Magnetization steps of spins 3/2 on a pentagonal trapezohedron

All 12 sites have spin s = 3/2. H = Σ J Sᵢ·Sⱼ over 20 bonds:
J = 3 on 1–2, 1–10, 2–3, 3–4, 4–5, 5–6, 6–7, 7–8, 8–9, 9–10
J = 1 on 1–11, 2–12, 3–11, 4–12, 5–11, 6–12, 7–11, 8–12, 9–11, 10–12
Bound the lowest energy E(S) of each total spin. With M the total Sᶻ, which M are provably the ground state's in H − hM?

Bounds on E(S) are rounded outwards (lower ones down, upper ones up), and the largest ε is rounded up. Gaps, steps and percentages come from the printed numbers.

The polarized state has E(18) = 10×6.75 + 10×2.25 = 90. A magnon Σ uᵢS⁻ᵢ lowers this by ε if εuᵢ = Σⱼ J sⱼ(uᵢ − uⱼ). Here Σⱼ J sⱼ is 10.5 on {1…10} and 7.5 on {11,12}, which leads to ε(ε − 9)(ε² − (33/2)ε + 171/4)²(ε² − 27ε + 135)(ε² − (51/2)ε + 549/4)² = 0. The largest ε is the top root of ε² − 27ε + 135, just under 20.3739. With each spin split into 2s spins 1/2, magnons are bosons whose hard cores and SᶻSᶻ repulsion (J > 0) only raise the energy, so E(18 − k) ≥ 90 − 20.3739k, and ε is the saturation field.

For S = 6, split H − 7.5M into solvable pieces and their symmetry images, whose minima add up to a lower bound. S(A) sums the spins on the sites A, and a ⊗ b → c gives the sizes of two spins and of their sum. M′ is a piece's own M:
  1.5 S₁·S₂ − 1.5M′ is least at 3/2 ⊗ 3/2 → 0: 1.5×(−3.75) − 1.5×0 = −5.625; likewise S₁·S₁₀, S₂·S₃, S₃·S₄, S₄·S₅, S₅·S₆, S₆·S₇, S₇·S₈, S₈·S₉ and S₉·S₁₀
  0.25 S₁·S(2,10) is least at 3/2 ⊗ 3 → 3/2: 0.25×(−6) = −1.5 [10 images]
  0.5 S(1,3)·S(2,11) − 1.5M′ is least at 3 ⊗ 3 → 2: 0.5×(−9) − 1.5×2 = −7.5 [10 images]
Bonds in several pieces get their full J: 1.5 + 2×0.5 + 2×0.25 = 3 on 1–2; 2×0.5 = 1 on 1–11 (and bonds equivalent by symmetry). The pieces' fields total 5×1.5 = 7.5 on every site. The sum is −10×5.625 − 10×1.5 − 10×7.5 = −146.25, so at M = S, E(S) ≥ −146.25 + 7.5S.

A moment bound minimizes ⟨H⟩ requiring only ⟨O†O⟩ ≥ 0 for spin polynomials O of a given degree (at degree 3, scalars and vectors on connected sites), and that S² acts as S(S+1) in the moments used. From degree 2 it also uses two facts about a sector's lowest state: ⟨[H, Sᵢ·Sⱼ×Sₖ]⟩ = 0, and ⟨[O, [H, O]]⟩ ≥ 0 for O = Σ c Sᵢ·Sⱼ. At S = 6 the sizes are 8 (<0.1 s), 155 (0.1 s) and 883 (2 s) moments. Certified bounds on E(S), with the pieces retuned for each S:
S | multiplets | magnons ≥ | pieces ≥ | degree 1 ≥ | degree 2 ≥ | degree 3 ≥ | trial ≤
17 | 11 | 69.62 | 69.00 | 18.30 | 68.91 | 69.62 | 69.63
16 | 66 | 49.25 | 48.00 | −0.69 | 49.01 | 49.98 | 50.11
15 | 286 | 28.87 | 27.00 | −18.51 | 30.30 | 31.44 | 31.62
14 | 989 | 8.50 | 7.00 | −35.17 | 12.78 | 14.02 | 14.25
13 | 2871 | −11.87 | −12.50 | −50.68 | −3.55 | −2.26 | −2.01
12 | 7216 | −32.25 | −28.00 | −65.04 | −18.69 | −17.39 | −17.12
11 | 16,016 | −52.62 | −43.00 | −78.25 | −32.63 | −31.36 | −31.07
10 | 31,812 | −73.00 | −57.00 | −90.33 | −45.36 | −44.15 | −43.87
9 | 57,068 | −93.37 | −71.00 | −101.27 | −56.90 | −55.77 | −55.50
8 | 93,016 | −113.74 | −85.00 | −111.09 | −67.23 | −66.21 | −65.95
7 | 138,216 | −134.12 | −93.50 | −119.79 | −76.36 | −75.46 | −75.22
6 | 187,396 | −154.49 | −101.25 | −127.38 | −84.30 | −83.52 | −83.30
5 | 231,308 | −174.87 | −107.50 | −133.87 | −91.05 | −90.38 | −90.20
4 | 258,192 | −195.24 | −112.50 | −139.26 | −96.62 | −96.07 | −95.92
3 | 256,816 | −215.61 | −112.50 | −143.57 | −101.02 | −100.58 | −100.46
2 | 220,286 | −235.99 | −112.50 | −146.79 | −104.29 | −103.94 | −103.85
1 | 149,226 | −256.36 | −112.50 | −148.93 | −106.44 | −106.16 | −106.09
0 | 52,844 | −276.74 | −112.50 | −150.01 | −107.51 | −107.25 | −107.21

Relative to the spectrum's width, about 90 + 107.21 = 197.21, the worst gaps to the trial energies are 86% for magnons (at S = 0), 9.7% for pieces (at S = 8), 26% for degree 1 (at S = 17), 0.80% for degree 2 (at S = 12) and 0.15% for degree 3 (at S = 11).

M = S is lowest wherever its trial energy − hS is below the lower bound − hS′ of every other spin S′. That proves these steps below saturation:
  M = 0 between h = 0 and −106.16 + 107.21 = 1.05
  M = 1 between h = −106.09 + 107.25 = 1.16 and −103.94 + 106.09 = 2.15
  M = 2 between h = −103.85 + 106.16 = 2.31 and −100.58 + 103.85 = 3.27
  M = 3 between h = −100.46 + 103.94 = 3.48 and −96.07 + 100.46 = 4.39
  M = 4 between h = −95.92 + 100.58 = 4.66 and −90.38 + 95.92 = 5.54
  M = 5 between h = −90.2 + 96.07 = 5.87 and −83.52 + 90.2 = 6.68
  M = 6 between h = −83.3 + 90.38 = 7.08 and −75.46 + 83.3 = 7.84
  M = 7 between h = −75.22 + 83.52 = 8.3 and −66.21 + 75.22 = 9.01
  M = 8 between h = −65.95 + 75.46 = 9.51 and −55.77 + 65.95 = 10.18
  M = 9 between h = −55.5 + 66.21 = 10.71 and −44.15 + 55.5 = 11.35
  M = 10 between h = −43.87 + 55.77 = 11.9 and −31.36 + 43.87 = 12.51
  M = 11 between h = −31.07 + 44.15 = 13.08 and −17.39 + 31.07 = 13.68
  M = 12 between h = −17.12 + 31.36 = 14.24 and −2.26 + 17.12 = 14.86
  M = 13 between h = −2.01 + 17.39 = 15.38 and 14.02 + 2.01 = 16.03
  M = 14 between h = 14.25 + 2.26 = 16.51 and 31.44 − 14.25 = 17.19
  M = 15 between h = 31.62 − 14.02 = 17.6 and 49.98 − 31.62 = 18.36
  M = 16 between h = 50.11 − 31.44 = 18.67 and 69.62 − 50.11 = 19.51
  M = 17 between h = 69.63 − 49.98 = 19.65 and 90 − 69.63 = 20.37
The widest of these, at M = 0, spans 5.2% of the saturation field. The graph is bipartite, so Lieb–Mattis gives S = 0 at h = 0 without any numerics.